The ground-state spin of spins 1 on a ring of 7 with one edge capped

All 8 sites have spin s = 1. H = Σ J Sᵢ·Sⱼ over 9 bonds:
J = 4 on 1–8, 2–8
J = 2 on 3–4, 6–7
J = 1 on 1–2, 1–7, 2–3, 4–5, 5–6
Without diagonalizing, which total spin from 0 to 8 has the least energy E(S)? M is the total Sᶻ.

Bounds are rounded outwards (lower ones down, upper ones up). Differences and the percentage come from the printed bounds.

Lieb–Mattis fails on the loop 1–2–8–1, with its 3 antiferromagnetic bonds. A best collinear state turns 3, 5, 7, 8 down and frustrates 1–2, for an energy −17 + 2×1 = −15 and |M| = 0.

S(A) sums the spins on the sites A, and a ⊗ b → c gives the sizes of two spins and of their sum. In a coupled state Sᵢ acts as gᵢS(A) (projection theorem), with g = 1 at first. Joining A to B adds the energy K times the product S(A)·S(B), where K = Σ J gᵢgⱼ over the bonds between them:
  Align S(1,2) to 2: g = 1/2, inner bonds 1×1 = 1.
  Align S(5,7) to 2: g = 1/2.
  S(5,7) with S₆, 2 ⊗ 1 → 1: product (2 − 6 − 2)/2 = −3, K = 1×(1/2) + 2×(1/2) = 1.5, energy −4.5; g scales by (6 − 3)/2 = 3/2 and −1/2.
  S₃ with S(5,6,7), 1 ⊗ 1 → 2: product (6 − 2 − 2)/2 = 1, K = 0, energy 0; g scales by 1/2 and 1/2.
  S(3,5,6,7) with S₄, 2 ⊗ 1 → 1: product (2 − 6 − 2)/2 = −3, K = 2×(1/2) + 1×(3/8) = 1.375, energy −4.125; g scales by (6 − 3)/2 = 3/2 and −1/2.
  S(1,2) with S₈, 2 ⊗ 1 → 1: product (2 − 6 − 2)/2 = −3, K = 2×4×(1/2) = 4, energy −12; g scales by (6 − 3)/2 = 3/2 and −1/2.
  S(1,2,8) with S(3…7), 1 ⊗ 1 → 0: product (0 − 2 − 2)/2 = −2, K = 1×(9/16)×(3/4) + 1×(3/4)×(3/4) = 63/64, energy −63/32.
So min E ≤ 1 − 4.5 − 4.125 − 12 − 63/32 = −691/32, with S = 0. A matrix-product state certifies E(0) ≤ −22.25. Any sector with a lower bound above that is out.

Split H − (10/3)M into solvable pieces, whose minima add up to a lower bound. M′ is a piece's own M:
  S₁·S₇ − M′ is least at 1 ⊗ 1 → 0: −2 − 1×0 = −2; likewise S₂·S₃
  S₁·S₈ − M′ is least at 1 ⊗ 1 → 0: −2 − 1×0 = −2; likewise S₂·S₈
  (5/3) S₃·S₄ − (5/3)M′ is least at 1 ⊗ 1 → 0: (5/3)×(−2) − (5/3)×0 = −10/3; likewise S₆·S₇
  (2/3) S₄·S₅ − M′ is least at 1 ⊗ 1 → 1: (2/3)×(−1) − 1×1 = −5/3; likewise S₅·S₆
  (1/3) S₄·S(3,5) − (2/3)M′ is least at 1 ⊗ 2 → 1: (1/3)×(−3) − (2/3)×1 = −5/3; likewise S₆·S(5,7)
  2 S₈·S(1,2) − (1/3)M′ is least at 1 ⊗ 2 → 1: 2×(−3) − (1/3)×1 = −19/3
  (1/2) S(1,2,8)² − M′ is least at spin 0: (1/2)×0 − 1×0 = 0
Bonds in several pieces get their full J: 2 + 2×1 = 4 on 1–8; 5/3 + 1/3 = 2 on 3–4; 2/3 + 1/3 = 1 on 4–5 (and bonds equivalent by symmetry). The pieces' fields total 3×1 + 1/3 = 10/3 on 1, 2, 8; 5/3 + 1 + 2/3 = 10/3 on 3, 4, 6, 7; 2×1 + 2×2/3 = 10/3 on 5. Subtract the squares' s(s+1) terms, 3. The sum is −2×2 − 2×2 − 2×10/3 − 2×5/3 − 2×5/3 − 19/3 − 3 = −92/3, so at M = S, E(S) ≥ −92/3 + (10/3)S. That reaches −22.25 at S ≈ 2.53, and excludes S ≥ 3.

A moment bound minimizes ⟨H⟩ requiring only ⟨O†O⟩ ≥ 0 for spin polynomials O of a given degree (at degree 3, scalars and vectors on connected sites), and that S² acts as S(S+1) in the moments used. Optimality adds two facts about a sector's lowest state: ⟨[H, Sᵢ·Sⱼ×Sₖ]⟩ = 0, and ⟨[O, [H, O]]⟩ ≥ 0 for O = Σ c Sᵢ·Sⱼ. Certified bounds on E(S) (costs are for S = 0), with a dash where one wasn't run:
S | multiplets | degree 1 (16 moments, <0.1 s) ≥ | degree 2 (230, <0.1 s) ≥ | + optimality (230, 0.1 s) ≥ | + degree 3 (622, 0.4 s) ≥ | trial ≤
0 | 91 | −30.001 | −22.376 | −22.337 | −22.264 | −22.250
1 | 232 | −29.266 | −21.809 | −21.771 | −21.654 | −21.583
2 | 280 | −27.759 | −20.469 | – | – | –
The spins not listed are already excluded.

Degree 1 removes none; degree 2 removes S = 1 and 2. E(0) is enclosed to 0.014 (0.063% of 22.25). So the ground state has S = 0, as the collinear state suggests. The lowest level of another spin lies between −21.654 + 22.25 = 0.596 and −21.583 + 22.264 = 0.681 higher.

Uncertified, symmetrized ⟨Sᵢ·Sⱼ⟩ at S = 0 in the last relaxation (trial state in brackets), for one bond of each symmetry class: 0.92 (0.92) on 1–2, −1.18 (−1.17) on 1–7, −1.48 (−1.48) on 1–8, −1.61 (−1.61) on 3–4, −1.29 (−1.29) on 4–5.